Ground-state bootstrap of a soft mode with two components

On the whole of ℝ², with ħ = 1, H = ½(p_x² + p_y²) + V and
  V = −0.5(x² + y²) − 0.5(x² + y²)² + x²y² + 0.25(x² + y²)³ + 0.5xy.
Bound the ground energy E₀ on both sides.

Bounds, including derived ones, are rounded outwards (lower ones down, upper ones up). Widths, growth factors and percentages come from the printed numbers, and keep two significant digits.

Expanded, V = 0.25x⁶ + 0.75x⁴y² + 0.75x²y⁴ + 0.25y⁶ − 0.5x⁴ − 0.5y⁴ − 0.5x² + 0.5xy − 0.5y². The ground state is invariant under (x, y) → (−x, −y) and (x, y) → (y, x). The partial derivatives of V are
  V_x = 1.5x⁵ + 3x³y² + 1.5xy⁴ − 2x³ − x + 0.5y
  V_y = 1.5x⁴y + 3x²y³ + 1.5y⁵ − 2y³ + 0.5x − y
Stationarity, ⟨[H, O]⟩ = 0, gives
  O = xp_x: ⟨p_x²⟩ = 1.5⟨x⁶⟩ + 3⟨x⁴y²⟩ + 1.5⟨x²y⁴⟩ − 2⟨x⁴⟩ − ⟨x²⟩ + 0.5⟨xy⟩
So E₀ = ⟨ε⟩, with ε = x⁶ + 3x⁴y² + 3x²y⁴ + y⁶ − 1.5x⁴ − 1.5y⁴ − x² + xy − y².

Every state has ⟨O†O⟩ ≥ 0, and the ground state also has ⟨O†[H, O]⟩ ≥ 0, as O cannot lower its energy. For O = ∂_x + W, with a polynomial W, these are ⟨P⟩ ≥ 0 and ⟨N⟩ ≥ 0, where
  P = xV_x + W² − W_x, N = ½V_xx − 2WV_x + 0.5|∇W|², and likewise in the other variables.

From below:
  O = ∂_x + 0.17x + 0.3y + 0.38x³ − 0.03x²y + 0.8xy² − 0.11y³: P₁ = 1.6444x⁶ − 0.0228x⁵y + 3.6089x⁴y² − 0.1316x³y³ + 2.1466x²y⁴ − 0.176xy⁵ + 0.0121y⁶ − 1.8708x⁴ + 0.2178x³y + 0.254x²y² + 0.4426xy³ − 0.066y⁴ − 2.1111x² + 0.662xy − 0.71y² − 0.17
  O = ∂_y + 0.3x + 0.17y − 0.11x³ + 0.8x²y − 0.03xy² + 0.38y³: P₂ = 0.0121x⁶ − 0.176x⁵y + 2.1466x⁴y² − 0.1316x³y³ + 3.6089x²y⁴ − 0.0228xy⁵ + 1.6444y⁶ − 0.066x⁴ + 0.4426x³y + 0.254x²y² + 0.2178xy³ − 1.8708y⁴ − 0.71x² + 0.662xy − 2.1111y² − 0.17
  ε − 0.5P₁ − 0.5P₂ = 0.17175x⁶ + 0.0994x⁵y + 0.12225x⁴y² + 0.1316x³y³ + 0.12225x²y⁴ + 0.0994xy⁵ + 0.17175y⁶ − 0.5316x⁴ − 0.3302x³y − 0.254x²y² − 0.3302xy³ − 0.5316y⁴ + 0.41055x² + 0.338xy + 0.41055y² + 0.17
This equals 0.16 + Σ vᵀGv, where the positive pivots of G's Gaussian elimination show that it is a sum of squares:
  v = (y², x², 1), G = [0.0036, 0.0032, −0.005125; 0.0032, 0.0036, −0.005125; −0.005125, −0.005125, 0.01], pivots ≈ 0.0036, 7.6×10⁻⁴, 0.0023
  v = (y³, xy², x²y, x³, y, x), G = [0.17175, 0.0497, 0.03865, 0.04339, −0.2676, −0.08822; 0.0497, 0.04495, 0.02241, 0.03865, −0.07688, −0.0651; 0.03865, 0.02241, 0.04495, 0.0497, −0.0651, −0.07688; 0.04339, 0.03865, 0.0497, 0.17175, −0.08822, −0.2676; −0.2676, −0.07688, −0.0651, −0.08822, 0.4208, 0.169; −0.08822, −0.0651, −0.07688, −0.2676, 0.169, 0.4208], pivots ≈ 0.17, 0.031, 0.032, 0.11, 6.3×10⁻⁴, 6.0×10⁻⁴
Hence E₀ ≥ 0.16.

From above:
  O = ∂_x + 2.9x + 0.1y: N₃ = −8.7x⁶ − 0.3x⁵y − 17.4x⁴y² − 0.6x³y³ − 8.7x²y⁴ − 0.3xy⁵ + 15.35x⁴ + 0.4x³y + 4.5x²y² + 0.75y⁴ + 2.8x² − 2.7xy − 0.1y² + 3.71
  O = ∂_y + 0.1x + 2.9y: N₄ = −0.3x⁵y − 8.7x⁴y² − 0.6x³y³ − 17.4x²y⁴ − 0.3xy⁵ − 8.7y⁶ + 0.75x⁴ + 4.5x²y² + 0.4xy³ + 15.35y⁴ − 0.1x² − 2.7xy + 2.8y² + 3.71
  −ε − 0.13N₃ − 0.13N₄ = 0.131x⁶ + 0.078x⁵y + 0.393x⁴y² + 0.156x³y³ + 0.393x²y⁴ + 0.078xy⁵ + 0.131y⁶ − 0.593x⁴ − 0.052x³y − 1.17x²y² − 0.052xy³ − 0.593y⁴ + 0.649x² − 0.298xy + 0.649y² − 0.9646
This equals −1.2 + Σ vᵀGv:
  v = (y², x², 1), G = [0.028, 0.013, −0.0639; 0.013, 0.028, −0.0639; −0.0639, −0.0639, 0.2354], pivots ≈ 0.028, 0.022, 0.036
  v = (y³, xy², x²y, x³, y, x), G = [0.131, 0.039, 0.1157, −0.02376, −0.3105, 0.0568; 0.039, 0.1616, 0.10176, 0.1157, −0.0828, −0.299; 0.1157, 0.10176, 0.1616, 0.039, −0.299, −0.0828; −0.02376, 0.1157, 0.039, 0.131, 0.0568, −0.3105; −0.3105, −0.0828, −0.299, 0.0568, 0.7768, −0.149; 0.0568, −0.299, −0.0828, −0.3105, −0.149, 0.7768], pivots ≈ 0.13, 0.15, 0.029, 0.025, 0.011, 0.0012
Hence E₀ ≤ 1.2.

Give weight 1 to x and y and weight 3 to each momentum. Both conditions, for all O up to a total weight, and stationarity, for products of two such O, form a semidefinite program in the moments. Its least and greatest ⟨H⟩ bound E₀, and its duals are checked exactly. The width between the bounds is relative to the zero-point energy, E₀ − min V ≈ 1.43.

constraints | free moments | lower | upper | width | seconds
⟨V⟩ with position moments only | 9 | −1.1296 | none | — | 0.02
weight 3, without ⟨O†[H, O]⟩ ≥ 0 | 9 | 0.17 | none | — | 0.03
weight 3 (12 operators) | 12 | 0.17 | 0.99 | 0.57 | 0.07
weight 4 (21 operators) | 21 | 0.228 | 0.44 | 0.15 | 0.1
weight 5 (33 operators) | 31 | 0.2989 | 0.349 | 0.035 | 0.2
weight 6 (51 operators) | 42 | 0.30372 | 0.3055 | 0.0012 | 0.4
weight 7 (75 operators) | 57 | 0.3041331 | 0.3041375 | 3.1×10⁻⁶ | 1
weight 8 (105 operators) | 75 | 0.30413446 | 0.30413452 | 4.2×10⁻⁸ | 3

Trial states give E₀ ≤ 0.400 (Hartree product) and E₀ ≤ 0.30413462 (44 oscillator states a variable). The bootstrap's upper bound passes the first at weight 5.

With constraints left out at weight 6, each bound's distance from the opposite end of the best interval, [0.30413446, 0.30413452], grows by the factor in brackets:

restriction | lower | upper
momenta appear in no product | 0.284 (×49) | 0.97 (×490)
no product of two momenta | 0.30357 (×1.4) | 0.3121 (×5.8)
no O above weight 3 mixes variables | 0.2949 (×22) | 0.64 (×250)
⟨O†O⟩ only without momenta | −0.10 (×970) | 0.55 (×180)
⟨O†O⟩ only to weight 5 | 0.30351 (×1.5) | 0.333 (×21)

The same constraints bound other means. The further columns are uncertified.

mean of | certified at weight 6 | a loose optimum at weight 3, without ⟨O†[H, O]⟩ ≥ 0 | Hartree product state
x² | [0.4891, 0.4917] | 0.5036 | 0.43
xy | [−0.0656, −0.0631] | −0.048 | 0 within 10⁻⁴
x⁴ | [0.5932, 0.5978] | 0.7747 | 0.47
p_x² | [0.6370, 0.6402] | 0.59 | 0.63

The loose optimum has ⟨x⁴⟩/⟨x²⟩² = 3.05, while the true ratio is in [2.453, 2.499]. The variance of x is at least 0.489, so the dipole sum rule makes its polarizability at least 4 × 0.489² ≥ 0.956. A Gaussian with variances 0.37 and 0.37 gives E₀ ≤ 0.503, above the best upper bound by 14% of the zero-point energy.